Critical couplings of the finite-range well (2 − 3r)² in four dimensions, from Birman–Schwinger traces

In the continuum in four dimensions, H = −∇² − g v(r) (ħ = 1, mass ½), with v(r) = (2 − 3r)² for r < 1 and v = 0 beyond. Bound states with ℓ = 0 appear at couplings g₁ < g₂ < …. Bound the first two from the sums Tₙ = Σⱼ gⱼ⁻ⁿ, then repeat for ℓ = 1 and for ℓ = 2.

Bounds are rounded outwards (lower ones down, upper ones up). Percentages come from the printed numbers.

At zero energy the radial function is f, with f″ + 3f′/r = −g v f and f(0) = 1. It joins 1/r² at r = 1 when the Jost function D(g) = f(1) + f′(1)/2 vanishes. In f = Σ(−g)ⁿfₙ, with f₀ = 1, the step from v fₙ to fₙ₊₁ turns r^p into r^(p+2)/((p + 2)(p + 4)). With D = Σ(−g)ⁿdₙ, so that dₙ₊₁ = ∫₀¹ r v fₙ dr/2:

v f₀ = 4 − 12r + 9r²
f₁ = r²/2 − 4r³/5 + 3r⁴/8
d₁ = 1 − 2 + 9/8 = 1/8 = 0.125
v f₁ = 2r² − 46r³/5 + 78r⁴/5 − 117r⁵/10 + 27r⁶/8
f₂ = r⁴/12 − 46r⁵/175 + 13r⁶/40 − 13r⁷/70 + 27r⁸/640
d₂ = 1/4 − 23/25 + 13/10 − 117/140 + 27/128 = 117/22400 ≈ 0.005223214
v f₂ = r⁴/3 − 359r⁵/175 + 3643r⁶/700 − 2453r⁷/350 + 5961r⁸/1120 − 2439r⁹/1120 + 243r¹⁰/640
f₃ = r⁶/144 − 359r⁷/11025 + 3643r⁸/56000 − 223r⁹/3150 + 1987r¹⁰/44800 − 2439r¹¹/160160 + 81r¹²/35840
d₃ = 2507/24837120 ≈ 0.0001009376
d₄ ≈ 1.098135×10⁻⁶, d₅ ≈ 7.623170×10⁻⁹, d₆ ≈ 3.667757×10⁻¹¹

Decimals are shown rounded, and later steps use unrounded values. D is the determinant Π(1 − g/gⱼ) of a positive kernel, so T₁ = d₁, T₂ = d₁T₁ − 2d₂, and so on by Newton's identities:

T₂ = 1/64 − 117/11200 = 29/5600 ≈ 0.005178571
T₃ = 29/44800 − 117/179200 + 2507/8279040 = 769/2587200 ≈ 0.0002972325
T₄ ≈ 0.00003715407 − 0.00002704879 + 0.00001261720 − 4.392541×10⁻⁶ ≈ 0.00001832994
T₅ ≈ 1.162295×10⁻⁶, T₆ ≈ 7.459368×10⁻⁸

Positivity means Tₙ^(−1/n) < g₁ < Tₙ₋₁/Tₙ. By Bonferroni's inequalities, the first zero of D cut off at order n is a lower bound for odd n and an upper one for even n. A validated node count gives 15.43265 < g₁ < 15.43266, and brackets give each printed bound's relative error, from the middle of that interval.

n | Tₙ^(−1/n) | Tₙ₋₁/Tₙ | zero at order n
1 | 8.0 (48%) | none | 8.0 (48%)
2 | 13.8 (11%) | 24.2 (57%) | none
3 | 14.98 (2.9%) | 17.5 (13%) | 13.9 (9.9%)
4 | 15.28 (0.99%) | 16.22 (5.1%) | 15.76 (2.1%)
5 | 15.379 (0.35%) | 15.78 (2.3%) | 15.411 (0.14%)
6 | 15.412 (0.13%) | 15.59 (1.0%) | 15.4339 (0.0081%)

Four traces also define a 2×2 Ritz problem, (T₁ − gT₂)(T₃ − gT₄) = (T₂ − gT₃)², or g² − 114.3603g + 1571.911 = 0. Its roots G₁ ≈ 15.9775 and G₂ ≈ 98.383 give g₁ ≤ 15.98, 1.4 times closer than T₃/T₄, and g₂ ≤ 98.4. Taking G₂⁻⁴ ≈ 1.07×10⁻⁸ out of T₄ raises that trace's bound from 15.2830 to g₁ ≥ 15.2852, which removes 1.5% of its error. Taking G₁⁻² ≈ 0.0039173 out of T₂ gives g₂ ≥ 28.1, which is 19% below the node count's g₂ ≈ 34.717.

For ℓ = 1, the divisor is (p + 2)(p + 6) and D = f(1) + f′(1)/4:
v f₀ = 4 − 12r + 9r²
f₁ = r²/3 − 4r³/7 + 9r⁴/32
d₁ = 1/2 − 1 + 9/16 = 1/16 = 0.0625
v f₁ = 4r²/3 − 44r³/7 + 615r⁴/56 − 477r⁵/56 + 81r⁶/32
f₂ = r⁴/24 − 44r⁵/315 + 41r⁶/224 − 477r⁷/4312 + 27r⁸/1024
d₂ = 1/12 − 11/35 + 205/448 − 477/1568 + 81/1024 = 1151/752640 ≈ 0.001529284
v f₂ = r⁴/6 − 667r⁵/630 + 167r⁶/60 − 83999r⁷/21560 + 425025r⁸/137984 − 181035r⁹/137984 + 243r¹⁰/1024
f₃ = r⁶/360 − 667r⁷/48510 + 167r⁸/5760 − 83999r⁹/2522520 + 85005r¹⁰/3863552 − 12069r¹¹/1517824 + 81r¹²/65536
d₃ = 86893/4371333120 ≈ 0.00001987792
d₄ ≈ 1.595526×10⁻⁷
T₂ = 1/256 − 1151/376320 = 319/376320 ≈ 0.0008476828
T₃ = 319/6021120 − 1151/12042240 + 86893/1457111040 = 1241/72855552 ≈ 0.00001703371
T₄ ≈ 1.06460658×10⁻⁶ − 1.29634743×10⁻⁶ + 1.24236986×10⁻⁶ − 6.3821052×10⁻⁷ ≈ 3.724185×10⁻⁷
Then g² − 345.9290g + 13545.97 = 0, so 40.4 ≤ g₁ ≤ 45.1 and, from T₃, 54.8 ≤ g₂ ≤ 301.

For ℓ = 2, the divisor is (p + 2)(p + 8) and D = f(1) + f′(1)/6:
v f₀ = 4 − 12r + 9r²
f₁ = r²/4 − 4r³/9 + 9r⁴/40
d₁ = 1/3 − 2/3 + 3/8 = 1/24 ≈ 0.04166667
v f₁ = r² − 43r³/9 + 509r⁴/60 − 67r⁵/10 + 81r⁶/40
f₂ = r⁴/40 − 43r⁵/495 + 509r⁶/4320 − 67r⁷/910 + 81r⁸/4480
d₂ = 1/24 − 43/270 + 509/2160 − 67/420 + 27/640 = 29/40320 ≈ 0.0007192460
v f₂ = r⁴/10 − 641r⁵/990 + 2582r⁶/1485 − 897373r⁷/360360 + 8807r⁸/4368 − 12807r⁹/14560 + 729r¹⁰/4480
f₃ = r⁶/720 − 641r⁷/90090 + 1291r⁸/83160 − 897373r⁹/48648600 + 8807r¹⁰/698880 − 12807r¹¹/2722720 + 27r¹²/35840
d₃ = 8717/1245404160 ≈ 6.999334×10⁻⁶
d₄ ≈ 4.411439×10⁻⁸
T₂ = 1/576 − 29/20160 = 1/3360 ≈ 0.0002976190
T₃ = 1/80640 − 29/967680 + 8717/415134720 = 89/25945920 ≈ 3.430212×10⁻⁶
T₄ ≈ 1.4292549×10⁻⁷ − 2.1406132×10⁻⁷ + 2.9163893×10⁻⁷ − 1.7645757×10⁻⁷ ≈ 4.404553×10⁻⁸
Then g² − 606.6092g + 40484.90 = 0, so 69.0 ≤ g₁ ≤ 76.4 and, from T₃, 94 ≤ g₂ ≤ 531.

In these two cases node counts give g₁ ≈ 41.856 and 71.012, and g₂ ≈ 68.730 and 123.11, so g₂/g₁ goes from 2.25 to 1.64 and 1.73. Bargmann's 1/T₁ now falls short of g₁ by 62% and 66%, and T₂^(−1/2) by 18% and 18%. These intervals don't order the second ℓ = 0 level and the first ℓ = 2 level, which the node count puts at g ≈ 34.717 and 71.012.